Bottom of the lowest band, from local energies, in a hexagonal lattice with plane group p6mm

A particle in the infinite continuum has H = −∇² + V, where

V = 2.5 C₁ + 1.5 C₂
C₁ = cos(2x − y) + cos(x − 2y) + cos(x + y)
C₂ = cos 2x + cos 2y + cos(2x − 2y)

The coordinates are the phases bᵢ·r of the cell's reciprocal basis, so ∇² = ∂x² + ∂x∂y + ∂y², with energies in units of ħ²b₁²/2m. Reciprocal vectors G = (h, j) have integer entries, and |G|² = h² + hj + j². Bound the least energy E₀, which is measured from V's mean.

Bounds are rounded outwards (lower ones down, upper ones up). Percentages come from the printed numbers.

Term by term V ≥ −(2.5×3 + 1.5×3) = −12, and subdividing the cell proves V ≥ v = −4.76. To improve on E₀ ≥ −4.76, write H = (∇ + ∇S)†·(∇ + ∇S) + ε, with S real and periodic. Here ε = V + ∇²S − |∇S|² is the local energy of exp(−S). The first term is nonnegative and annihilates exp(−S), so min ε ≤ E₀ ≤ max ε (Barta).

Build S from C₁ and C₂. Each symmetrized wave C below has −∇²C = tC, so its coefficient in ∇Cᵢ·∇Cⱼ is that in CᵢCⱼ times (tᵢ + tⱼ − t)/2.

wave | t | size at most
C₁ | 3 | 3
C₂ | 4 | 3
C₃ = cos x + cos y + cos(x − y) | 1 | 3
C₄ = cos(3x − 2y) + cos(3x − y) + cos(2x − 3y) + cos(2x + y) + cos(x − 3y) + cos(x + 2y) | 7 | 6
C₅ = cos 3x + cos 3y + cos(3x − 3y) | 9 | 3
C₆ = cos(4x − 2y) + cos(2x − 4y) + cos(2x + 2y) | 12 | 3
C₇ = cos(4x − 3y) + cos(4x − y) + cos(3x − 4y) + cos(3x + y) + cos(x − 4y) + cos(x + 3y) | 13 | 6
C₈ = cos 4x + cos 4y + cos(4x − 4y) | 16 | 3

C₁² = 3/2 + C₁ + C₅ + (1/2) C₆, so |∇C₁|² = 9/2 + (3/2) C₁ − (3/2) C₅ − (3/2) C₆
C₁C₂ = C₃ + (1/2) C₄ + (1/2) C₇, so ∇C₁·∇C₂ = 3 C₃ − (3/2) C₇
C₂² = 3/2 + C₂ + C₆ + (1/2) C₈, so |∇C₂|² = 6 + 2 C₂ − 2 C₆ − 2 C₈

For S = s₁C₁ + s₂C₂, ε has mean −4.5 s₁² − 6 s₂², and its terms include C₁ times 2.5 − 3 s₁ − 1.5 s₁² and C₂ times 1.5 − 4 s₂ − 2 s₂².

The coefficients 5/6 and 0.375 would make ∇²S cancel V. Tuned for a term-by-term estimate, S = 0.32 C₂ gives
ε = −0.6144 + 2.5 C₁ + 0.0152 C₂ + 0.2048 C₆ + 0.2048 C₈.
The waves add up to at most 8.775 in size, so E₀ ≥ −9.39, which is no better than v.

Tuned for the true minimum, S = 0.34 C₁ + 0.2 C₂ gives
ε = −0.7602 + 1.3066 C₁ + 0.62 C₂ − 0.408 C₃ + 0.1734 C₅ + 0.2534 C₆ + 0.204 C₇ + 0.08 C₈.
At (0, π/2), ε ≈ −2.53, and subdivision proves −2.61 ≤ ε ≤ 6.6 everywhere.

Since min ε is concave in S, it can be maximized numerically, and then proved by subdivision. The listed waves join S in order of their terms' sizes in the last ε above. The shortfall is measured from the upper end of −2.16161 ≤ E₀ ≤ −2.16160, which Ritz's method and a Schur complement give in 523 fully symmetric functions (the ground state is positive, so it has that symmetry).

waves in S | rounded coefficients of C₁, C₂ | E₀ ≥ | relative shortfall | time
C₁ and C₂ | 0.34, 0.20 | −2.59 | 20% | 32 ms
+ C₃, C₇ | 0.43, 0.23 | −2.40 | 11% | 91 ms
+ C₄, C₅, C₆, C₈ | 0.48, 0.25 | −2.27 | 5.0% | 0.5 s
+ 8 more from the previous row's ε | 0.53, 0.27 | −2.202 | 1.9% | 1.4 s
+ 16 more from the previous row's ε | 0.57, 0.28 | −2.1699 | 0.38% | 3.2 s

The dual of the first row minimizes the energy over densities subject only to the uncertainty relation ⟨−∇²⟩ ≥ (9/4) ⟨C₁⟩²/⟨9/2 + (3/2) C₁ − (3/2) C₅ − (3/2) C₆⟩ and those for other mixtures of C₁ and C₂. These means are uncertified:

mean of | relaxed density | ground state
C₁ | −0.86 | −0.85
C₂ | −0.81 | −0.71
−∇² | 0.76 | 1.0

Second-order perturbation theory gives −2.5²×(3/2)/3 − 1.5²×(3/2)/4 ≈ −3.969, which is provably too low, by about 84% of |E₀|.